Do the charges −1, −0.95 and 1.2 bind at masses 1, 2/3 and 1/4?

In the 3D continuum (ħ = 1), three particles with masses 1, 2/3 and 1/4 and charges −1, −0.95 and 1.2 have
H = p₁²/2 + 3p₂²/4 + 2p₃² + 0.95/r₁₂ − 1.2/r₁₃ − 1.14/r₂₃.
E is the bottom of the spectrum at zero total momentum.

Final and intermediate bounds are rounded outwards (lower ones down, upper ones up), with their coefficients rounded in the safe direction. Percentages come from the printed numbers.

1. The threshold. The atom 13 has reduced mass 0.2 and energy −0.144 and the atom 23 has reduced mass 2/11 and energy −3249/27500, so binding means E < −0.144. Far away, particle 2 feels −0.19/r, which guarantees some binding but not how much.

2. One exponential. Any state's mean energy bounds E from above. Put r₁₂ = x + y, r₁₃ = x + z, r₂₃ = y + z, with volume r₁₂r₁₃r₂₃ dx dy dz. For the weight exp(−αx − βy − γz), let Π = αβγ. In units of 1/Π³, the overlap (the integral of 1) is 2(α + β + γ)(αβ + αγ + βγ) − 4Π, and the integral of 1/r₁₂ is 2α²β² + (α + β + γ)Π. By parts, ψ = e^(−F) has ⟨p²⟩ = ⟨∇²F⟩/2. Between two exponentials with exponents a, b and a′, b′ at a particle, its p² gives (a + b)(a′ + b′) − (ab′ + a′b)(1 − cos θ), with θ the angle there, and the integral of 1 − cos θ₁ is 4α²(β + γ). Take ψ = exp(−r₁₂/2 − 9r₁₃/2 − 3r₂₃/2).
ψ² has (α, β, γ) = (10, 4, 12), Π = 480 and overlap 2·26·208 − 4·480 = 8896. 1/r₁₂ gives 2·40² + 12480 = 15680, 1/r₁₃ gives 2·120² + 12480 = 41280 and 1/r₂₃ gives 2·48² + 12480 = 17088.
Then p₁² gives (1/2)·15680 + (9/2)·41280 = 193600, p₂² gives (1/2)·15680 + (3/2)·17088 = 33472 and p₃² gives (9/2)·41280 + (3/2)·17088 = 211392. The kinetic energy is (1/2)·193600 + (3/4)·33472 + 2·211392 = 544688 and the net attraction is −0.95·15680 + 1.2·41280 + 1.14·17088 = 54120.32.
Multiplying the exponents by λ gives ⟨H⟩ ≤ 61.2285λ² − 6.08366λ. At λ ≈ 0.04968, E ≤ −6.08366²/(4·61.2285) ≤ −0.15111. That is 4.9% below −0.144.

3. Two exponentials. Take ψ = φ + 0.9χ, with φ = exp(−r₁₂ − 6r₁₃ − r₂₃) and χ = exp(−3r₁₃ − 6r₂₃).
φ² has (α, β, γ) = (14, 4, 14), Π = 784 and overlap 2·32·308 − 4·784 = 16576. 1/r₁₂ gives 2·56² + 25088 = 31360, 1/r₁₃ gives 2·196² + 25088 = 101920 and 1/r₂₃ gives 2·56² + 25088 = 31360.
Then p₁² gives 31360 + 6·101920 = 642880, p₂² gives 31360 + 31360 = 62720 and p₃² gives 6·101920 + 31360 = 642880. The kinetic energy is (1/2)·642880 + (3/4)·62720 + 2·642880 = 1654240 and the net attraction is −0.95·31360 + 1.2·101920 + 1.14·31360 = 128262.4.
φχ has (α, β, γ) = (10, 8, 16), Π = 1280 and overlap 2·34·368 − 4·1280 = 19904. 1/r₁₂ gives 2·80² + 43520 = 56320, 1/r₁₃ gives 2·160² + 43520 = 94720 and 1/r₂₃ gives 2·128² + 43520 = 76288. The three 1 − cos θ give 9600, 6656 and 18432.
Then p₁² gives 21·19904 − 3·9600 = 389184, p₂² gives 12·19904 − 6·6656 = 198912 and p₃² gives 63·19904 − 39·18432 = 535104. The kinetic energy is (1/2)·389184 + (3/4)·198912 + 2·535104 = 1413984 and the net attraction is −0.95·56320 + 1.2·94720 + 1.14·76288 = 147128.32.
χ² has (α, β, γ) = (6, 12, 18), Π = 1296 and overlap 2·36·396 − 4·1296 = 23328. 1/r₁₂ gives 2·72² + 46656 = 57024, 1/r₁₃ gives 2·108² + 46656 = 69984 and 1/r₂₃ gives 2·216² + 46656 = 139968.
Then p₁² gives 3·69984 = 209952, p₂² gives 6·139968 = 839808 and p₃² gives 3·69984 + 6·139968 = 1049760. The kinetic energy is (1/2)·209952 + (3/4)·839808 + 2·1049760 = 2834352 and the net attraction is −0.95·57024 + 1.2·69984 + 1.14·139968 = 189371.52.
Relative to φ², the other two have the weights 1.8·(49/80)³ ≈ 0.41360977 and 0.81·(49/81)³ ≈ 0.17931565. The sums are about 28991.56 for the norm, 2747321 for the kinetic energy and 223073.4 for the attraction.
Multiplying the exponents by λ gives ⟨H⟩ ≤ 94.7628λ² − 7.69442λ. At λ ≈ 0.04060, E ≤ −7.69442²/(4·94.7628) ≤ −0.15619.

Result: E ≤ −0.15619. The system is bound by at least 0.15619 − 0.144 = 0.01219, or about 8.5% of the atom's binding energy. A large basis gives −0.16151 (uncertified), so the proof finds about 70% of the binding.
Step 3's state has ⟨1/r₁₂⟩ ≤ 0.0909, ⟨1/r₁₃⟩ ≈ 0.215 and ⟨1/r₂₃⟩ ≈ 0.123. So it stays below −0.144 while the coefficient of 1/r₁₂ is under 0.95 + 0.01219/0.0909 ≥ 1.08.

Second case. Three particles with masses 1, 2/3 and 1/4 and charges −1, −1.05 and 1.2 have
H = p₁²/2 + 3p₂²/4 + 2p₃² + 1.05/r₁₂ − 1.2/r₁₃ − 1.26/r₂₃.

1. The threshold. The atom 13 has reduced mass 0.2 and energy −0.144 and the atom 23 has reduced mass 2/11 and energy −3969/27500, so binding means E < −3969/27500 ≈ −0.14433. Far away, particle 1 feels −0.15/r, which guarantees some binding but not how much.

2. One exponential. Take ψ = exp(−r₁₂/2 − 11r₁₃/2 − 4r₂₃).
ψ² has (α, β, γ) = (12, 9, 19), Π = 2052 and overlap 2·40·507 − 4·2052 = 32352. 1/r₁₂ gives 2·108² + 82080 = 105408, 1/r₁₃ gives 2·228² + 82080 = 186048 and 1/r₂₃ gives 2·171² + 82080 = 140562.
Then p₁² gives (1/2)·105408 + (11/2)·186048 = 1075968, p₂² gives (1/2)·105408 + 4·140562 = 614952 and p₃² gives (11/2)·186048 + 4·140562 = 1585512. The kinetic energy is (1/2)·1075968 + (3/4)·614952 + 2·1585512 = 4170222 and the net attraction is −1.05·105408 + 1.2·186048 + 1.26·140562 = 289687.32.
Multiplying the exponents by λ gives ⟨H⟩ ≤ 128.902λ² − 8.95423λ. At λ ≈ 0.03473, E ≤ −8.95423²/(4·128.902) ≤ −0.15550. That is 7.7% below −3969/27500.

3. Two exponentials. Take ψ = φ + 0.8χ, with φ = exp(−r₁₂ − 10r₁₃ − 3r₂₃) and χ = exp(−r₁₂ − 3r₁₃ − 10r₂₃).
φ² has (α, β, γ) = (22, 8, 26), Π = 4576 and overlap 2·56·956 − 4·4576 = 88768. 1/r₁₂ gives 2·176² + 256256 = 318208, 1/r₁₃ gives 2·572² + 256256 = 910624 and 1/r₂₃ gives 2·208² + 256256 = 342784.
Then p₁² gives 318208 + 10·910624 = 9424448, p₂² gives 318208 + 3·342784 = 1346560 and p₃² gives 10·910624 + 3·342784 = 10134592. The kinetic energy is (1/2)·9424448 + (3/4)·1346560 + 2·10134592 = 25991328 and the net attraction is −1.05·318208 + 1.2·910624 + 1.26·342784 = 1190538.24.
φχ has (α, β, γ) = (15, 15, 26), Π = 5850 and overlap 2·56·1005 − 4·5850 = 89160. 1/r₁₂ gives 2·225² + 327600 = 428850, 1/r₁₃ gives 2·390² + 327600 = 631800 and 1/r₂₃ gives 2·390² + 327600 = 631800. The three 1 − cos θ give 36900, 36900 and 81120.
Then p₁² gives 44·89160 − 13·36900 = 3443340, p₂² gives 44·89160 − 13·36900 = 3443340 and p₃² gives 169·89160 − 109·81120 = 6225960. The kinetic energy is (1/2)·3443340 + (3/4)·3443340 + 2·6225960 = 16756095 and the net attraction is −1.05·428850 + 1.2·631800 + 1.26·631800 = 2207871/2.
χ² has (α, β, γ) = (8, 22, 26), Π = 4576 and overlap 2·56·956 − 4·4576 = 88768. 1/r₁₂ gives 2·176² + 256256 = 318208, 1/r₁₃ gives 2·208² + 256256 = 342784 and 1/r₂₃ gives 2·572² + 256256 = 910624.
Then p₁² gives 318208 + 3·342784 = 1346560, p₂² gives 318208 + 10·910624 = 9424448 and p₃² gives 3·342784 + 10·910624 = 10134592. The kinetic energy is (1/2)·1346560 + (3/4)·9424448 + 2·10134592 = 28010800 and the net attraction is −1.05·318208 + 1.2·342784 + 1.26·910624 = 1224608.64.
Relative to φ², the other two have the weights 1.6·(176/225)³ ≈ 0.7657913 and 0.64·1³ = 0.64. The sums are about 213857 for the norm, 56749900 for the kinetic energy and 2819670 for the attraction.
Multiplying the exponents by λ gives ⟨H⟩ ≤ 265.364λ² − 13.1848λ. At λ ≈ 0.02484, E ≤ −13.1848²/(4·265.364) ≤ −0.16377.

Result: E ≤ −0.16377. The system is bound by at least 0.16377 − 3969/27500 ≥ 0.01944, or about 13.5% of the atom's binding energy. A large basis gives −0.17050 (uncertified), so the proof finds about 74% of the binding.
Step 3's state has ⟨1/r₁₂⟩ ≤ 0.0988, ⟨1/r₁₃⟩ ≈ 0.187 and ⟨1/r₂₃⟩ ≈ 0.164. So it stays below −3969/27500 while the coefficient of 1/r₁₂ is under 1.05 + 0.01944/0.0988 ≥ 1.24.